The O1–C2 π bond order in OHCHCHCHO from density matrices under an energy cap

C₃H₄O₂ is the planar all-trans zigzag OH–CH–CH–CH–O, numbered 1 to 5 in that order. Its chain bonds lie in the yz plane at ±30° to +y, with the even atoms towards +z, and all its angles are 120°, with the zigzag continued by the H on O1. It has O1–C2 = 1.34, C2–C3 = 1.35, C3–C4 = 1.46, C4–O5 = 1.22, O–H = 0.97 and C–H = 1.09 Å. Ĥ is the Coulomb Hamiltonian of 6 π electrons (32 more are frozen) in 5 orbitals: π₁² π₂² π₃² of Hartree–Fock (RHF) in cc-pVDZ, and the 2 virtual π combinations closest to the STO-3G space. Its rounded integrals define a finite-basis problem, not the continuum one. Energies are in mEh, with totals counted from E(RHF) = −265.640 Eh. The Fock levels are π₁ −605 (73% on O1), π₂ −520 (51% on O5), π₃ −355 (45% on C3), π₄ 186 (36% on C2) and π₅ 363. Percentages are uncertified weights of orbitals on atoms and, below, of vectors in excitations i → a of the RHF determinant (only the largest are listed).

ψ is the lowest of 50 ¹A′ states (in Cs), and A is the O1–C2 π bond order, ½(u†v + v†u) summed over spin, for their atomic p_x orbitals u and v. Operators are projected on these states. Atomic orbitals are the valence STO-3G functions, projected on the active orbitals and Löwdin-orthogonalized. Enclose ⟨A⟩ in ψ by semidefinite programs over the 190 elements of the one- and two-electron density matrices, given the electron number N, the spin S and an upper bound U on the energy. Bounds are rounded outwards. Widths are taken from the printed bounds; other table entries, intermediate steps and diagnostics use unrounded values.

The one-electron matrix of A has the rounded eigenvalues −0.5, 0 (×3), 0.5. Filling the unrounded ones from either end with 3 pairs gives A₋ = −1 ≤ A ≤ A₊ = 1. Shell by shell, RHF gives 2×0.3875 (π₁) − 2×0.0113 (π₂) − 2×0.1917 (π₃) ≈ 0.369. Every state has ⟨O†O⟩ ≥ 0 for O ~ aa (D), a†a† (Q) and a†a (G), and ⟨O†O + OO†⟩ ≥ 0 for aaa (T1) and a†aa (T2). For O ~ a†a that keep its spin and spatial symmetry, the eigenstate ψ also obeys 10 Brillouin equations ⟨[Ĥ, O]⟩ = 0 (B) and, being the lowest, stability, ⟨[O†, [Ĥ, O]]⟩ ≥ 0 (St). So ⟨A⟩ lies between the extremes of A over all density matrices that pass these tests and have ⟨Ĥ⟩ ≤ U; no gap is needed. With U = −50.93, from full CI, verified dual solutions give these intervals, whose widths are in units of 0.0229, the distance from RHF's 0.3691 to the uncertified true 0.3462:
conditions | largest block | seconds | energy ≥ | ⟨A⟩ | width
D and occupations ≤ 2 | 15 | 0.19 | −1731 | [A₋, A₊] | 87
DQ | 15 | 0.27 | −68 | [0.17, 0.52] | 15
DQG | 25 | 0.50 | −52.7 | [0.29, 0.41] | 5.2
DQG + B | 25 | 0.51 | −52.7 | [0.336, 0.363] | 1.2
DQG + T1 + T2 | 125 | 4.5 | −50.940 | [0.3423, 0.3502] | 0.34
DQG + T1 + T2 + B | 125 | 5.0 | −50.940 | [0.3453, 0.3472] | 0.083

B removes 78% of the DQG width. It cannot raise the energy bound, since the relaxed set is closed under orbital rotations. T1 and T2 take the distance from that bound to U from 1.77 to 0.01, for which a square-root law predicts a width of 0.12×√(0.01/1.77) ≈ 0.0090; it is 0.0079. Keeping occupations between 0 and 2, DQG + B gives [0.332, 0.368] without D, [0.321, 0.402] without Q and [0.309, 0.397] without G.

On states of this N and S, with the squares O†O sorted by O's spin, the DQG certificates read, with rounded multipliers, A − 0.29 ⪰ 0.0165(U − Ĥ) + squares, whose mean in ψ includes 28% from singlet G, 25% from triplet G and 24% from singlet D; and 0.41 − A ⪰ 0.0155(U − Ĥ) + squares, whose mean in ψ includes 32% from singlet G, 26% from triplet G and 19% from singlet Q. DQG's extreme one-electron density matrices (uncertified) differ most in:
element | of A | at the minimum | in ψ | at the maximum
π₃–π₄ | 0.17 | −0.096 | −0.062 | −0.004
π₁–π₄ | 0.209 | −0.045 | 0.004 | 0.047
π₁–π₅ | 0.158 | −0.027 | 0.002 | 0.035
π₃–π₅ | 0.116 | −0.022 | 0.006 | 0.020
The minimum has |⟨[Ĥ, O]⟩| = 50 for the rotation of π₁ into π₄, and a violated doublet T2 condition, led by a†(π₃) a(π₄) a(π₂). The maximum has |⟨[Ĥ, O]⟩| = 48 for the rotation of π₁ into π₄, and a violated doublet T2 condition, led by a†(π₃) a(π₂) a(π₄).

Looser caps give these intervals, beside the extremes over genuine states under the same cap:
cap U | all ¹A′ states (uncertified) | DQG | DQG + B | DQG + B + St
none | – | [A₋, A₊] | [−0.50, 0.82] | [−0.06, 0.66]
0 (RHF) | [0.03, 0.62] | [0.02, 0.63] | [0.25, 0.43] | [0.25, 0.43]
−49.3 (CISD) | [0.29, 0.40] | [0.27, 0.43] | [0.331, 0.368] | [0.332, 0.368]
−50.93 (full CI) | [0.3423, 0.3501] | [0.29, 0.41] | [0.336, 0.363] | [0.336, 0.363]

Under the RHF and CISD caps, DQG + B gives a narrower interval than perfect knowledge of which density matrices belong to states would. With no cap, B and St leave 36% of DQG's interval, and B alone 66%. The RHF value, 0.36912, is first excluded by DQG + B, and DQG + T1 + T2 + B proves that correlation in this space lowers ⟨A⟩ by 0.0219 to 0.0239.